A metal ion with 19 nuclei, in a field

An electron spin 1/2 has H = 90 Sᶻ + Σ A S·I (model values, MHz) with 1 × ⁵⁹Co (I = 7/2, A = 15), 2 × ³¹P (I = 1/2, A = 10), 6 × ¹⁹F (I = 1/2, A = 4), 2 × ¹⁴N (I = 1, A = 3), 6 × ¹⁹F (I = 1/2, A = 2) and 2 × ¹⁹F (I = 1/2, A = 1). Bound the lowest energy E at M = Sᶻ + Σ Iᶻ = −10, 0 and 7.

Bounds are rounded outwards (lower ones down, upper ones up), and the pieces' minima and the coefficients in Hψ/ψ are rounded down. Gains and percentages come from the printed bounds.

A star of bonds has no sign problem, so by Perron–Frobenius each group's total spin K is maximal in the lowest state, K = (7/2, 1, 3, 2, 3, 1). Give each a piece A S·K + βSᶻ − μm, with m = Sᶻ + Kᶻ. These sum to H − μM if Σβ = 90 + 5μ, and then E ≥ μM + the sum of their minima. Their lower Breit–Rabi levels are −A/4 − μm − ½√(A²(K+½)² + 2Aβm + β²), or AK/2 ± β/2 − μm in the stretched states m = ±(K+½). With μ = 0, β = (39, 25, 11, 8, 5, 2) gives E ≥ −50.202 − 19.084 − 12.587 − 7.683 − 6.068 − 1.687 = −97.311 at every M.

Barta's bound is E ≥ min Hψ/ψ for any ψ > 0, with the off-diagonal elements made negative. View a group as 2K qubits with n up, and take ψ = Π zⁿ. To the diagonal energy, flip-flops add −Σ|A|z(2K − n)/2 with the electron up, and −Σ|A|n/(2z) with it down.

M = −10. The basis state Sᶻ = −1/2, Kᶻ = (1/2, −1, −3, −2, −3, −1) gives E ≤ −(90 + 15×1/2 − 10×1 − 4×3 − 3×2 − 2×3 − 1×1)/2 = −31.25. With μ = −5 the minima are:
  A = 15, β = 38.4, at m = −2: −3.75 − 10 − ½√(60² − 2304 + 38.4²) ≥ −40.069
  A = 10, β = 10.6, at m = −1/2: −2.5 − 2.5 − ½√(15² − 106 + 10.6²) ≥ −12.606
  A = 4, β = 13.8, at m = −5/2: −1 − 12.5 − ½√(14² − 276 + 13.8²) ≥ −18.755
  A = 3, β = 3.6, at m = −5/2 (stretched): 3 − 1.8 − 12.5 ≥ −11.300
  A = 2, β = 2.5, at m = −7/2 (stretched): 3 − 1.25 − 17.5 ≥ −15.750
  A = 1, β = −3.9, at m = −1/2: −0.25 − 2.5 − ½√(1.5² + 3.9 + 3.9²) ≥ −5.061
So E ≥ −40.069 − 12.606 − 18.755 − 11.300 − 15.750 − 5.061 + 50 = −53.541. With z = (1.05, 0.518, 0.158, 0.114, 0.0732, 1), Hψ/ψ is at least:
  electron up, Σn = 3: −63.075 + 15.375n₁ + 7.59n₂ + 2.316n₃ + 1.671n₄ + 1.073n₅ + n₆, least at (0, 0, 0, 0, 1, 2): −60.002
  electron down, Σn = 4: −1.25 − 14.643n₁ − 14.653n₂ − 14.659n₃ − 14.658n₄ − 14.662n₅ − n₆, least at (0, 0, 0, 0, 4, 0): −59.898
So E ≥ −60.002 by Barta. Diagonalizing 168 states certifies [−47.8150, −47.8149], with ⟨Kᶻ⟩ ≈ (−0.40, −0.56, −2.84, −1.95, −2.97, −1.00).

M = 0. The basis state Sᶻ = −1/2, Kᶻ = (7/2, 1, 2, −2, −3, −1) gives E ≤ −(90 + 15×7/2 + 10×1 + 4×2 − 3×2 − 2×3 − 1×1)/2 = −73.75. With μ = −1.7 the minima are:
  A = 15, β = 16.3, at m = 3: −3.75 + 5.1 − ½√(60² + 1467 + 16.3²) ≥ −35.163
  A = 10, β = 16.8, at m = 1/2: −2.5 + 0.85 − ½√(15² + 168 + 16.8²) ≥ −14.643
  A = 4, β = 22.4, at m = −1/2: −1 − 0.85 − ½√(14² − 89.6 + 22.4²) ≥ −14.181
  A = 3, β = 13.7, at m = −3/2: −0.75 − 2.55 − ½√(7.5² − 123.3 + 13.7²) ≥ −8.792
  A = 2, β = 12.6, at m = −5/2: −0.5 − 4.25 − ½√(7² − 126 + 12.6²) ≥ −9.272
  A = 1, β = −0.3, at m = −1/2: −0.25 − 0.85 − ½√(1.5² + 0.3 + 0.3²) ≥ −1.913
So E ≥ −35.163 − 14.643 − 14.181 − 8.792 − 9.272 − 1.913 = −83.964. With z = (1.8, 1.8, 1.8, 1, 1, 1), Hψ/ψ is at least:
  electron up, Σn = 13: −145.85 + 21n₁ + 14n₂ + 5.6n₃ + 3n₄ + 2n₅ + n₆, least at (0, 0, 1, 4, 6, 2): −114.25
  electron down, Σn = 14: −1.25 − 11.667n₁ − 7.778n₂ − 3.112n₃ − 3n₄ − 2n₅ − n₆, least at (7, 2, 5, 0, 0, 0): −114.035
So E ≥ −114.25 by Barta. Diagonalizing 3302 states certifies [−77.772, −77.771], with ⟨Kᶻ⟩ ≈ (3.27, 0.92, 1.28, −1.20, −2.82, −0.99).

M = 7. The basis state Sᶻ = −1/2, Kᶻ = (7/2, 1, 3, 2, −1, −1) gives E ≤ −(90 + 15×7/2 + 10×1 + 4×3 + 3×2 − 2×1 − 1×1)/2 = −83.75. With μ = −1 the minima are:
  A = 15, β = 28.4, at m = 3: −3.75 + 3 − ½√(60² + 2556 + 28.4²) ≥ −42.471
  A = 10, β = 21.2, at m = 1/2: −2.5 + 0.5 − ½√(15² + 212 + 21.2²) ≥ −16.887
  A = 4, β = 11.2, at m = 5/2: −1 + 2.5 − ½√(14² + 224 + 11.2²) ≥ −10.178
  A = 3, β = 9.5, at m = 3/2: −0.75 + 1.5 − ½√(7.5² + 85.5 + 9.5²) ≥ −6.866
  A = 2, β = 13.7, at m = −1/2: −0.5 − 0.5 − ½√(7² − 27.4 + 13.7²) ≥ −8.234
  A = 1, β = 1, at m = −3/2 (stretched): 0.5 − 0.5 − 1.5 ≥ −1.500
So E ≥ −42.471 − 16.887 − 10.178 − 6.866 − 8.234 − 1.500 − 7 = −93.136. With z = (2.72, 4.58, 13, 17.6, 26.9, 1), Hψ/ψ is at least:
  electron up, Σn = 20: −611.35 + 27.9n₁ + 27.9n₂ + 28n₃ + 27.9n₄ + 27.9n₅ + n₆, least at (7, 2, 0, 4, 5, 2): −107.15
  electron down, Σn = 21: −1.25 − 10.258n₁ − 6.092n₂ − 2.154n₃ − 1.586n₄ − 1.038n₅ − n₆, least at (7, 2, 6, 4, 2, 0): −106.584
So E ≥ −107.15 by Barta. Diagonalizing 868 states certifies [−86.870, −86.869], with ⟨Kᶻ⟩ ≈ (3.45, 0.99, 2.91, 1.88, −0.76, −0.99).

Each bound's distance from the upper end of E's enclosure, relative to that end's gain below the basis state. The last two bounds optimize a log ψ that is quadratic in the n's:
M | gain | pieces | Barta | quadratic, lower | quadratic, upper
−10 | 16.5649 | 35% | 74% | −47.846 (0.19%) | −47.8146 (<0.01%)
0 | 4.021 | 154% | 907% | −79.94 (54%) | −77.701 (1.7%)
7 | 3.119 | 201% | 650% | −88.33 (47%) | −86.854 (0.48%)